Heat-bath dynamics of sequences of 4 letters with forbidden neighbours

Each site of an infinite chain holds one of a, b, c, d. There may be no string bc, bd, cb, cc, cd, db, dc or dd. A configuration's weight has a factor 3 for each b and 3 for each d. At rate 1 each site is redrawn given all the others. Bound the generator's gap Δ in equilibrium.

All bounds are rounded outwards (lower ones down, upper ones up). The percentage width comes from the printed bounds, as does the percentage after “at least”, which is rounded down.

Minus the generator is H = Σhᵢ, with projectors hᵢ = 1 − (conditional average over site i). In each context, with a dot for that site, the odds of a:b:c:d are
1:3:1:3 in a·a
1:3:0:0 in a·b b·a b·b
Elsewhere its value is forced.
The moves connect all fillings of 2 or more sites, so only constants are invariant.

Path coupling gives Δ ≥ κ if a one-site difference between two copies always heals faster, by κ, than it spreads. The same update rule extends to forbidden configurations, so the copies may pass through those. The difference heals at rate 1, and spreads at the total variation by which it shifts a neighbour's law. When the site beyond is a, b, c, d, that is:
difference | either side | worst total
a/b | 1/2, 0, 0, 0 | 1
a/c | 7/8, 3/4, 0, 0 | 7/4
a/d | 7/8, 3/4, 0, 0 | 7/4
b/c | 3/4, 3/4, 0, 0 | 3/2
b/d | 3/4, 3/4, 0, 0 | 3/2
c/d | 0, 0, 0, 0 | 0
So κ = 1 − 7/4 = −3/4, which fails.

On 2 free sites (in parentheses) between fixed ones, the slowest blocks of H are
a(aa,ab,ac,ad,ba,bb,ca,da)a: [[14,−3,−1,−3,−3,0,−1,−3], [−1,11,−1,−3,0,−6,0,0], [−1,−3,7,−3,0,0,0,0], [−1,−3,−1,5,0,0,0,0], [−1,0,0,0,11,−6,−1,−3], [0,−2,0,0,−2,4,0,0], [−1,0,0,0,−3,0,7,−3], [−1,0,0,0,−3,0,−1,5]]/8, characteristic polynomial x(x − 1)²(x − 2)(8x² − 15x + 4)(8x² − 17x + 6), eigenvalues 0, (15 − √97)/16, (17 − √97)/16, 1 (×2), (15 + √97)/16, …
a(aa,ab,ba,bb,ca,da)b (and 1 more with this spectrum): [[13,−6,−3,0,−1,−3], [−2,8,0,−6,0,0], [−1,0,11,−6,−1,−3], [0,−2,−2,4,0,0], [−1,0,−3,0,7,−3], [−1,0,−3,0,−1,5]]/8, characteristic polynomial x(x − 1)²(x − 2)(8x² − 16x + 5), eigenvalues 0, (4 − √6)/4, 1 (×2), (4 + √6)/4, 2
a(aa,ba,ca,da)c (and 3 more with this spectrum): [[7,−3,−1,−3], [−1,5,−1,−3], [−1,−3,7,−3], [−1,−3,−1,5]]/8, eigenvalues 0, 1 (×3)
b(aa,ab,ba,bb)b: [[6,−3,−3,0], [−1,4,0,−3], [−1,0,4,−3], [0,−1,−1,2]]/4, eigenvalues 0, 1 (×2), 2

A short certificate, checked exactly, is M = 0.5{h₁,h₂} + 0.5{h₂,h₃} + {h₁,h₃} + ΣᵢΣ_P aᵢ(P) Pᵢ ≥ 0, where h = ΣP, with one projector P for each context:
context | a₁, a₂, a₃ | 1 − Σa
a·a, b·b | 0.24, 0.45, 0.25 | 0.06
a·b | 0.25, 0.58, 0.11 | 0.06
b·a | 0.12, 0.58, 0.24 | 0.06
The anticommutators have total weight 1 at each distance up to 2, as in H², and farther terms commute and have products ≥ 0. So the translates of M add up to at most H² − 0.06H, and Δ ≥ 0.06.

The transfer matrix on a, b, c, d is [[1,3,1,3], [1,3,0,0], [1,0,0,0], [1,0,0,0]]. From x(x³ − 4x² − 4x + 12) = 0 its top eigenvalue is 4.279, with left vector (1, 2.345, 0.2337, 0.7010) and right (1, 0.7816, 0.2337, 0.2337). Unrounded, these give P(aa) = 0.07659, P(ab) = 0.17958, P(ac) = 0.01790, P(ad) = 0.05369, P(ba) = 0.17958, P(bb) = 0.42107, P(ca) = 0.01790, P(da) = 0.05369.

Upper bounds. A test function Σₓe^(ikx)uₓ gives Δ ≤ f/S, its Dirichlet form over its variance, per site. Below, [w] is 1 where the string w occurs and 0 elsewhere. For u = [a] − [d] at k = π, f sums probability × rate × |change|² over one direction of each move that contributes: (c→a) 0.0179 × 1/8 × 1; (d→a) 0.0537 × 1/8 × 4; (d→b) 0.0537 × 3/8 × 1; (d→c) 0.0537 × 1/8 × 1; a(b→a)a 0.0537 × 1/8 × 1; a(b→a)b 0.126 × 1/4 × 1; b(b→a) 0.421 × 1/4 × 1. S is the Fourier sum of the covariances at all distances, and both come from unrounded values. The best few distinct bounds from each length of string, with k the best multiple of π/2 or π/3 for each u:
u | mean | covariance at distance 0, 1, … | k | S | f | Δ ≤
[a] − [c] | 0.310 | 0.250, −0.0552, 0.0398 | π | 0.4835 | 0.1725 | 0.357
[a] − [d] | 0.274 | 0.306, −0.106, 0.0518 | π | 0.6921 | 0.1994 | 0.289
[b] − [c] | 0.583 | 0.279, 0.0815, 0.0353 | 0 | 0.5467 | 0.1994 | 0.365
[b] − [d] | 0.547 | 0.355, 0.122, 0.0444 | 0 | 0.737 | 0.244 | 0.332
[ad] | 0.0537 | 0.0508, −0.00288, 0.00591 | π | 0.07283 | 0.03356 | 0.461
[bb] | 0.421 | 0.244, 0.118, 0.0296 | 0 | 0.584 | 0.358 | 0.614
Optimizing u on 2, 3, 4, 5 sites (4, 14, 30, 80 parameters, 0.06 s) gives Δ ≤ 0.231, 0.2045, 0.2039, 0.2037 at k = π.

Lower bounds. Let εₘ be the least nonzero level of m consecutive terms with the worst fixed boundary. Terms more than 1 apart commute, so their products are ≥ 0, and ‖h‖ ≤ 1. Squaring the block and adding its translates, as Knabe did, then gives Δ ≥ (mεₘ − 1)/(m − 1). Gosset and Mozgunov's weights j(m + 1 − j) on the terms give (28/27)(ε₆ − 3/28) at m = 6. More flexibly, a semidefinite program makes Σᵢⱼhᵢhⱼ/(m − |i − j|) − γΣhᵢ/m + Y⊗1 − 1⊗Y ≥ 0 on the block, where Y acts on the excited states of m − 1 terms, within each class of strings that they connect. Over all translates Y cancels and only distant products are missing, so H² ≥ γH and Δ ≥ γ.
m | largest matrix | εₘ ≥ | that boundary | Knabe | Gosset–Mozgunov | unknowns in Y | γ | seconds
2 | 8 | 0.3219 | a…a | none | none | 9 | fails (≈ −0.26) | 0.02
3 | 22 | 0.2526 | a…a | none | none | 92 | 0.120 | 0.1
4 | 52 | 0.2482 | a…a | none | 0.0573 | 654 | 0.192 | 0.3
5 | 132 | 0.2240 | a…a | 0.03 | 0.0887 | 4262 | 0.2011 | 20
6 | 324 | 0.2240 | a…c | 0.0688 | 0.121 | – | not run | 0.2

What mattered at m = 4. Each version of that inequality is limited by a worst block state (uncertified), whose products at distance 0, 1, … add up to about the best γ, in units of its energy. With Y = 0 it has 18, 32, 32, 18% of its energy on successive terms, whereas Y forces equal shares.
version | % of its energy in the leading contexts | products by distance | γ
Y = 0 | a·a: 61, b·b: 17, a·b: 11, b·a: 11 | 1.0000, −1.0460, 0.0768, 0.0007 | 0.0315
no products beyond distance 1 | a·a: 54, b·b: 26, a·b: 10, b·a: 10 | 1.000, −1.043 | none
full | a·a: 59, b·b: 23, a·b: 9, b·a: 9 | 1.000, −0.917, 0.107, 0.002 | 0.192

So 0.2011 ≤ Δ ≤ 0.2037, a width of 1.3% of the upper bound. The level ε₆ exceeds Δ by at least 9.9%.